A lower bound worked in full for chloroallene (H₂CCCHCl), (4e, 4o)

The model geometry is Cs, with these bond lengths in Å: C1–C2 1.29; C2–C3 1.29; C3–Cl 1.75; C1–H1, C1–H2 1.08; C3–H3 1.07. Angles: C1–C2–C3 180°, Cl–C3–C2 122°, H1–C1–C2 122°, H3–C3–C2 125°. Dihedrals: H1–C1–C3–Cl −90°, H3–C3–C1–H1 90°. H is the Coulomb Hamiltonian of 4 electrons in the 4 natural orbitals of a ¹A′ CASSCF/def2-SVP solution, with 17 inner orbitals (14 a′, 3 a″) kept full.

Orbitals (Cs labels; main atomic weights):
1 (a″): π(C2–C3); C3 2p 52%, C2 2p 45%
2 (a′): π(C1–C2); C1 2p 51%, C2 2p 47%
3 (a′): π*(C1–C2); C1 2p 49%, C2 2p 47%
4 (a″): π*(C2–C3); C2 2p 50%, C3 2p 45%

With E_pq = Σ_σ a†_pσ a_qσ, and leaving out the constant energy of the nuclei and inner orbitals, H = Σ h_pq E_pq + ½ Σ (pq|rs)(E_pq E_rs − δ_qr E_ps). The integrals below, rounded to whole millihartrees (mEh), define this finite model, whose lower bounds say nothing about the continuum. Those not related to them by permutation symmetry are zero.
h₁₁ = −1533, h₂₂ = −1531, h₃₃ = −1246, h₄₄ = −1245, h₁₄ = 157, h₂₃ = 166
(11|11) = 467, (22|22) = 462, (33|33) = 490, (44|44) = 495, (11|22) = 330, (11|33) = 348, (11|44) = 468, (22|33) = 464, (22|44) = 353, (33|44) = 370
(12|12) = 7, (13|13) = 8, (14|14) = 138, (23|23) = 137, (24|24) = 8, (34|34) = 9
(11|14) = 8, (11|23) = −89, (12|13) = −7, (12|24) = −7, (12|34) = 7, (13|24) = 7, (13|34) = −8, (14|22) = −87, (14|23) = 18, (14|33) = −88, (14|44) = −3, (22|23) = 2, (23|33) = −2, (23|44) = −89, (24|34) = −8

Enclose its lowest singlet energy E by a trial state and a certificate short enough to check.

Energy bounds are rounded outwards (lower ones down, upper ones up), and floors on eigenvalues and the certificate's constant are rounded down. Gaps come from the printed energies.

The determinant Φ with occupations |2200⟩ has E₀ = 2h₁₁ + 2h₂₂ + (11|11) + (22|22) + 4(11|22) − 2(12|12) = −3893. These orthogonal functions have its spin:
E₃₂²Φ/2, with coupling to Φ (23|23) = 137, lies −2h₂₂ + 2h₃₃ − (22|22) + (33|33) − 4(11|22) + 4(11|33) + 2(12|12) − 2(13|13) = 668 above it
E₄₁²Φ/2, with coupling to Φ (14|14) = 138, lies −2h₁₁ + 2h₄₄ − (11|11) + (44|44) − 4(11|22) + 4(22|44) + 2(12|12) − 2(24|24) = 694 above it
E₃₁²E₄₂²Φ/4, with coupling to Φ 0
On Φ and these, H − E₀ has the lower triangle [0; 137, 668; 138, 0, 694; 0, 138, 137, 1358]. The coefficients 1, −0.2, −0.19, 0.04 give E ≤ −3893 − 57.5842/1.0777 ≤ −3946.43. Full CI, which is numerically exact, gives E ≤ −3947.445, so the correlation energy E₀ − E is 54.445 mEh.

On 4 electrons, H is a sum over pairs of K = (h + h′)/3 + v, where h and h′ act on the pair's two electrons and v is their repulsion. A singlet has on average 3 singlet and 3 triplet pairs. Each costs at least K's lowest eigenvalue for its spin (the D condition). The normalized pair 11 has 2×(−1533)/3 + 467 = −555.0, and 12 has (−1533 − 1531)/3 + 330 ± 7. Here are K's blocks, as rounded lower triangles, each with a floor on its eigenvalues that was proved by exact elimination.
Singlet 11, 14, 22, 23, 33, 44: [−555.0; 85.3, −320.0; 7.0, −9.9, −558.7; −9.9, 14.0, 81.1, −324.7; 8.0, −11.3, 137.0, 75.4, −340.7; 138.0, 69.8, 8.0, −11.3, 9.0, −335.0] ≥ −633.7
Singlet 12, 13, 24, 34: [−684.3; −40.7, −570.3; −41.7, 25.0, −564.3; 25.0, −43.7, −41.7, −451.3] ≥ −705.2
Triplet 12, 13, 24, 34: [−698.3; −26.7, −586.3; 27.7, −11.0, −580.3; −11.0, 27.7, −25.7, −469.3] ≥ −709.2
Triplet 14: −596.0
Triplet 23: at least −598.7
So E ≥ −3×705.2 − 3×709.2 = −4243.2, a gap of 543% of the correlation energy.

Holes give the Q condition. The full shell has the Fock elements F₁₁ = −1533 + 467 + 2×330 − 7 + 2×348 − 8 + 2×468 − 138 = 1073, F₂₂ = −1531 + 462 + 2×330 − 7 + 2×464 − 137 + 2×353 − 8 = 1073, F₃₃ = −1246 + 490 + 2×348 − 8 + 2×464 − 137 + 2×370 − 9 = 1454, F₄₄ = −1245 + 495 + 2×468 − 138 + 2×353 − 8 + 2×370 − 9 = 1477, F₁₄ = −173 and F₂₃ = −175, and the energy tr(h + F) = −478. Its 4 holes have −F for h and the same repulsion, and form 3 singlet and 3 triplet pairs.
Singlet 11, 14, 22, 23, 33, 44: [−248.3; 92.9, −244.0; 7.0, −9.9, −253.3; −9.9, 14.0, 85.3, −241.3; 8.0, −11.3, 137.0, 79.7, −479.3; 138.0, 77.3, 8.0, −11.3, 9.0, −489.7] ≥ −559.0
Singlet 12, 13, 24, 34: [−378.3; −37.7, −486.3; −36.3, 25.0, −489.0; 25.0, −38.3, −38.7, −598.0] ≥ −617.4
Triplet 12, 13, 24, 34: [−392.3; −23.7, −502.3; 22.3, −11.0, −505.0; −11.0, 22.3, −22.7, −616.0] ≥ −623.8
Triplet 14: −520.0
Triplet 23: at least −515.4
So E ≥ −478 − 3×617.4 − 3×623.8 = −4201.6, a gap of 467%.

Subtracting squares first does better. Let γ_pq = ⟨E_pq⟩ and Γ_pq,rs = Σ_στ ⟨a†_pσ a†_qτ a_sτ a_rσ⟩ = Γ_qp,sr = Γ_rs,pq in a real state, so that ⟨H⟩ = Σ h_pq γ_pq + ½ Σ (pr|qs) Γ_pq,rs. ‖B‖² is ⟨B†B⟩ summed over any spin components, P†_pq = a†_p↑a†_q↓ + a†_q↑a†_p↓ (one term if p = q), and σ_pq = a†_p σ a_q with Pauli's matrices.
s₁ = ‖P†₁₁ + 0.77P†₁₄ + 0.19P†₄₄‖² = 2.2219 − 1.5929γ₁₁ − 0.629γ₄₄ − 1.8326γ₁₄ + 0.5Γ₁₁,₁₁ + 0.5929Γ₁₄,₁₄ + 0.5929Γ₁₄,₄₁ + 0.01805Γ₄₄,₄₄ + 1.54Γ₁₁,₁₄ + 0.19Γ₁₁,₄₄ + 0.2926Γ₁₄,₄₄
s₂ = ‖P†₂₂ + 0.91P†₂₃ + 0.2P†₃₃‖² = 2.6962 − 1.8281γ₂₂ − 0.8681γ₃₃ − 2.184γ₂₃ + 0.5Γ₂₂,₂₂ + 0.8281Γ₂₃,₂₃ + 0.8281Γ₂₃,₃₂ + 0.02Γ₃₃,₃₃ + 1.82Γ₂₂,₂₃ + 0.2Γ₂₂,₃₃ + 0.364Γ₂₃,₃₃
s₃ = ‖σ₁₄ − 0.19σ₄₁ − 0.04σ₃₂ + 0.03σ₂₃‖² = 0.1083γ₁₁ + 0.0048γ₂₂ + 0.0027γ₃₃ + 3γ₄₄ − 2.0722Γ₁₄,₁₄ − 1.0361Γ₁₄,₄₁ − 0.005Γ₂₃,₂₃ − 0.0025Γ₂₃,₃₂ + 1.14Γ₁₁,₄₄ + 0.1828Γ₁₂,₃₄ + 0.0914Γ₁₂,₄₃ − 0.1504Γ₁₃,₂₄ − 0.0752Γ₁₃,₄₂ + 0.0072Γ₂₂,₃₃
s₄ = ‖σ₂₃ − 0.2σ₃₂ − 0.04σ₁₄ − 0.02σ₄₁‖² = 0.0012γ₁₁ + 0.12γ₂₂ + 3γ₃₃ + 0.0048γ₄₄ − 0.004Γ₁₄,₁₄ − 0.002Γ₁₄,₄₁ − 2.08Γ₂₃,₂₃ − 1.04Γ₂₃,₃₂ − 0.0048Γ₁₁,₄₄ + 0.048Γ₁₂,₃₄ + 0.024Γ₁₂,₄₃ + 0.144Γ₁₃,₂₄ + 0.072Γ₁₃,₄₂ + 1.2Γ₂₂,₃₃
s₅ = ‖P†₂₂ + 0.2P†₃₃ + 0.08P†₁₁ + 0.08P†₄₄‖² = 1.0528 − 0.0064γ₁₁ − γ₂₂ − 0.04γ₃₃ − 0.0064γ₄₄ + 0.0032Γ₁₁,₁₁ + 0.5Γ₂₂,₂₂ + 0.02Γ₃₃,₃₃ + 0.0032Γ₄₄,₄₄ + 0.08Γ₁₁,₂₂ + 0.016Γ₁₁,₃₃ + 0.0064Γ₁₁,₄₄ + 0.2Γ₂₂,₃₃ + 0.08Γ₂₂,₄₄ + 0.016Γ₃₃,₄₄
s₆ = ‖E₂₃ + 0.25E₁₄ + 0.21E₃₂ + 0.11E₄₁‖² = 0.0121γ₁₁ + 0.0441γ₂₂ + γ₃₃ + 0.0625γ₄₄ + 0.0746Γ₁₄,₄₁ + 1.0441Γ₂₃,₃₂ + 0.055Γ₁₁,₄₄ + 0.325Γ₁₂,₄₃ + 0.5462Γ₁₃,₄₂ + 0.42Γ₂₂,₃₃
s₇ = ‖E₁₃ − 0.76E₄₃ − 0.75E₁₂‖² = 0.5625γ₂₂ + 1.5776γ₃₃ − 1.5γ₂₃ + 0.5625Γ₁₂,₂₁ + Γ₁₃,₃₁ + 0.5776Γ₃₄,₄₃ − 1.5Γ₁₂,₃₁ + 1.14Γ₁₃,₂₄ − 1.52Γ₁₃,₃₄
s₈ = ‖E₂₄ − 0.73E₃₄ − 0.65E₂₁‖² = 0.4225γ₁₁ + 1.5329γ₄₄ − 1.3γ₁₄ + 0.4225Γ₁₂,₂₁ + Γ₂₄,₄₂ + 0.5329Γ₃₄,₄₃ − 1.3Γ₁₂,₂₄ + 0.949Γ₁₃,₂₄ − 1.46Γ₂₄,₄₃
s₉ = ‖P†₂₃ − 0.34P†₁₁‖² = 2.1156 − 0.1156γ₁₁ − γ₂₂ − γ₃₃ + 0.0578Γ₁₁,₁₁ + Γ₂₃,₂₃ + Γ₂₃,₃₂ − 0.68Γ₁₁,₂₃
s₁₀ = ‖E₁₄ − 0.27E₂₃ + 0.18E₄₁‖² = 0.0324γ₁₁ + 0.0729γ₃₃ + γ₄₄ + 1.0324Γ₁₄,₄₁ + 0.0729Γ₂₃,₃₂ + 0.36Γ₁₁,₄₄ − 0.0972Γ₁₂,₄₃ − 0.54Γ₁₃,₄₂

In ⟨H⟩ − 105.9s₁ − 85.9s₂ − 71s₃ − 29s₄ − 68s₅ − 97s₆ − 9s₇ − 10s₈ − 21.2s₉ − 28.1s₁₀, these coefficients change:
constant: −2.2219×105.9 − 2.6962×85.9 − 1.0528×68 − 2.1156×21.2 ≥ −583.35
γ₁₁: −1533 + 1.5929×105.9 − 0.1083×71 − 0.0012×29 + 0.0064×68 − 0.0121×97 − 0.4225×10 + 0.1156×21.2 − 0.0324×28.1 ≈ −1375.46
γ₂₂: −1531 + 1.8281×85.9 − 0.0048×71 − 0.12×29 + 68 − 0.0441×97 − 0.5625×9 + 21.2 ≈ −1297.93
γ₃₃: −1246 + 0.8681×85.9 − 0.0027×71 − 3×29 + 0.04×68 − 97 − 1.5776×9 + 21.2 − 0.0729×28.1 ≈ −1347.95
γ₄₄: −1245 + 0.629×105.9 − 3×71 − 0.0048×29 + 0.0064×68 − 0.0625×97 − 1.5329×10 − 28.1 ≈ −1440.58
γ₁₄: 314 + 1.8326×105.9 + 1.3×10 ≈ 521.07
γ₂₃: 332 + 2.184×85.9 + 1.5×9 ≈ 533.11
Γ₁₁,₁₁: 233.5 − 0.5×105.9 − 0.0032×68 − 0.0578×21.2 ≈ 179.11
Γ₁₂,₂₁: 7 − 0.5625×9 − 0.4225×10 ≈ −2.29
Γ₁₃,₃₁: 8 − 9 = −1
Γ₁₄,₁₄: 468 − 0.5929×105.9 + 2.0722×71 + 0.004×29 ≈ 552.45
Γ₁₄,₄₁: 138 − 0.5929×105.9 + 1.0361×71 + 0.002×29 − 0.0746×97 − 1.0324×28.1 ≈ 112.59
Γ₂₂,₂₂: 231 − 0.5×85.9 − 0.5×68 = 154.05
Γ₂₃,₂₃: 464 − 0.8281×85.9 + 0.005×71 + 2.08×29 − 21.2 ≈ 432.34
Γ₂₃,₃₂: 137 − 0.8281×85.9 + 0.0025×71 + 1.04×29 − 1.0441×97 − 21.2 − 0.0729×28.1 ≈ −28.32
Γ₂₄,₄₂: 8 − 10 = −2
Γ₃₃,₃₃: 245 − 0.02×85.9 − 0.02×68 ≈ 241.92
Γ₃₄,₄₃: 9 − 0.5776×9 − 0.5329×10 ≈ −1.53
Γ₄₄,₄₄: 247.5 − 0.01805×105.9 − 0.0032×68 ≈ 245.37
Γ₁₁,₁₄: 16 − 1.54×105.9 ≈ −147.09
Γ₁₁,₂₂: 7 − 0.08×68 = 1.56
Γ₁₁,₂₃: −14 + 0.68×21.2 ≈ 0.42
Γ₁₁,₃₃: 8 − 0.016×68 ≈ 6.91
Γ₁₁,₄₄: 138 − 0.19×105.9 − 1.14×71 + 0.0048×29 − 0.0064×68 − 0.055×97 − 0.36×28.1 ≈ 21.19
Γ₁₂,₂₄: −14 + 1.3×10 = −1
Γ₁₂,₃₁: −14 + 1.5×9 = −0.5
Γ₁₂,₃₄: 14 − 0.1828×71 − 0.048×29 ≈ −0.37
Γ₁₂,₄₃: 36 − 0.0914×71 − 0.024×29 − 0.325×97 + 0.0972×28.1 ≈ 0.02
Γ₁₃,₂₄: 14 + 0.1504×71 − 0.144×29 − 1.14×9 − 0.949×10 ≈ 0.75
Γ₁₃,₃₄: −16 + 1.52×9 = −2.32
Γ₁₃,₄₂: 36 + 0.0752×71 − 0.072×29 − 0.5462×97 + 0.54×28.1 ≈ 1.44
Γ₁₄,₄₄: −6 − 0.2926×105.9 ≈ −36.99
Γ₂₂,₂₃: 4 − 1.82×85.9 ≈ −152.34
Γ₂₂,₃₃: 137 − 0.2×85.9 − 0.0072×71 − 1.2×29 − 0.2×68 − 0.42×97 ≈ 30.17
Γ₂₂,₄₄: 8 − 0.08×68 = 2.56
Γ₂₃,₃₃: −4 − 0.364×85.9 ≈ −35.27
Γ₂₄,₄₃: −16 + 1.46×10 = −1.4
Γ₃₃,₄₄: 9 − 0.016×68 ≈ 7.91
Sharing each, unrounded, among its equal moments gives new integrals, and a new K.
Singlet 11, 14, 22, 23, 33, 44: [−558.76; 18.81, −273.64; 1.56, −9.90, −557.18; 0.29, 14.00, 17.93, −477.94; 6.91, −11.31, 30.17, 100.72, −414.79; 21.19, 96.66, 2.56, −11.31, 7.91, −469.65] ≥ −563.90
Singlet 12, 13, 24, 34: [−563.42; −0.40, −560.80; −0.65, 1.10, −561.84; −0.17, −2.31, −0.85, −561.04] ≥ −563.86
Triplet 12, 13, 24, 34: [−558.84; 0.10, −558.80; −0.35, −0.35, −557.84; −0.20, −0.01, 0.55, −557.98] ≥ −558.96
Triplet 14: at least −498.82
Triplet 23: at least −421.30
So E ≥ −583.35 − 3×563.90 − 3×558.96 = −3951.93, a gap of 8.2%, and with the short trial state −3951.93 ≤ E ≤ −3946.43.

What each square buys, with the weights optimized afresh each time:
square | E ≥ with those up to it | E ≥ with all but it
s₁ | −4102.5 | −4032.7
s₂ | −4011.9 | −4063.7
s₃ | −4006.5 | −3975.2
s₄ | −3989.8 | −3970.0
s₅ | −3979.1 | −3982.6
s₆ | −3970.6 | −3977.6
s₇ | −3962.6 | −3960.3
s₈ | −3958.1 | −3959.8
s₉ | −3952.6 | −3958.1
s₁₀ | −3951.4 | −3952.6

A semidefinite program over all squares of aa, a†a† and a†a (DQG) certifies −3948.742 (a gap of 2.4%, in 0.01 s). Adding T1 and T2′, the sums of two squares of cubic operators whose three-electron terms cancel, gives −3947.454 (a gap of 0.017%, in 0.04 s).